Two strictly correlated electrons in a dot of 11 squares

In the continuous plane, the density ρ is constant on unit squares, listed with their lowest corners: A (1,0) 0.1, B (0,1) 0.1, C (1,1) 0.1, D (2,1) 0.15, E (3,1) 0.2, F (0,2) 0.15, G (2,2) 0.2, H (3,2) 0.25, J (1,3) 0.2, K (2,3) 0.25, L (3,3) 0.3. Pairs at distance d repel with w = 1/d. V is the least mean repulsion of any plan, a joint distribution of the 2 positions with density ρ.

Bounds on V are rounded outwards (lower ones down, upper ones up). Gaps come from the printed numbers.

With ∫rρ = (4.85, 5) and ∫r²ρ ≈ 28.43, the mean d² of a pair is at most about 2(28.43 − 48.52/2) = 8.34, which would need a fixed centre of mass. As w is falling and convex in d², V ≥ 0.346.

A plan on cell centres becomes a continuous one, with the same distances, when all particles slide together across their cells. This one gives V ≤ 0.422:
probability | cells | d² | repulsion, rounded
0.1 | AG | 5 | 0.447
0.1 | BG | 5 | 0.447
0.1 | CL | 8 | 0.354
0.05 | DK | 4 | 0.500
0.1 | DL | 5 | 0.447
0.2 | EK | 5 | 0.447
0.05 | FH | 9 | 0.333
0.1 | FL | 10 | 0.316
0.2 | HJ | 5 | 0.447

For a lower bound, take any plan and round each coordinate up or down at random, independently and without bias, to a mesh of spacing h. That adds a variance of h²/6 on average, so if w″ ≤ κ the repulsion rises by at most κh²/6 for each pair and axis, or κh²/3 in all. Lowering 1/d to (3c² − d²)/(2c³) for d < c makes κ = 2/c³. Whatever the plan, each cell's weight goes equally to its corners, giving node occupations m. So for any potential u on the nodes, the rounded plan costs at least the mesh bound, Σmu + min(repulsion − Σu), minimized over all their configurations. For h = 1 and c = 2.6, with an optimal u rounded:
y = 0, x = 1, 2: m = 0.025, 0.025; u = 0, 0.039
y = 1, x = 0, 1, 2, 3, 4: m = 0.025, 0.075, 0.0875, 0.0875, 0.05; u = 0, 0.076, 0.124, 0.141, 0.093
y = 2, x = 0, 1, 2, 3, 4: m = 0.0625, 0.0875, 0.1125, 0.2, 0.1125; u = 0.039, 0.124, 0.243, 0.26, 0.174
y = 3, x = 0, 1, 2, 3, 4: m = 0.0375, 0.0875, 0.1625, 0.25, 0.1375; u = 0.056, 0.141, 0.26, 0.277, 0.192
y = 4, x = 1, 2, 3, 4: m = 0.05, 0.1125, 0.1375, 0.075; u = 0.093, 0.174, 0.192, 0.11
Rounded down, Σmu is 0.3579 and the minimum is −0.0004, with particles at (2, 2) and (4, 3).

Finer meshes, with upper bounds from sliding plans across cells of side h (the best of which stands for V in gap/V), give
h | nodes | c | mesh bound | κh²/3, rounded up | V ≥ | V ≤ | gap/V | time
1 | 21 | 2.6 | 0.357 | 0.038 | 0.319 | 0.422 | 27% | 0.01 s
1/2 | 64 | 2.4 | 0.3743 | 0.0121 | 0.3622 | 0.3912 | 7.6% | 0.02 s
1/3 | 129 | 2.4 | 0.3764 | 0.0054 | 0.3710 | 0.3866 | 4.1% | 0.05 s
1/4 | 216 | 2.3 | 0.3791 | 0.0035 | 0.3756 | 0.3853 | 2.5% | 0.1 s
1/6 | 456 | 2.2 | 0.3813 | 0.0018 | 0.3795 | 0.3842 | 1.2% | 0.4 s
1/8 | 784 | 2.2 | 0.3815 | 0.0010 | 0.3805 | 0.3838 | 0.86% | 1 s

Averages over the finest plan (uncertified):
one electron in | its partner's position | distance
A, around (1.5, 0.5) | (2.7, 3.1) | 2.9
B, around (0.5, 1.5) | (3.1, 2.9) | 3.0
C, around (1.5, 1.5) | (3.5, 3.4) | 2.8
D, around (2.5, 1.5) | (2.9, 3.8) | 2.4
E, around (3.5, 1.5) | (2.1, 3.4) | 2.4
F, around (0.5, 2.5) | (3.4, 2.6) | 2.9
G, around (2.5, 2.5) | (2.2, 2.4) | 2.5
H, around (3.5, 2.5) | (0.9, 2.8) | 2.8
J, around (1.5, 3.5) | (3.5, 2.1) | 2.5
K, around (2.5, 3.5) | (2.7, 1.1) | 2.6
L, around (3.5, 3.5) | (1.7, 1.7) | 2.6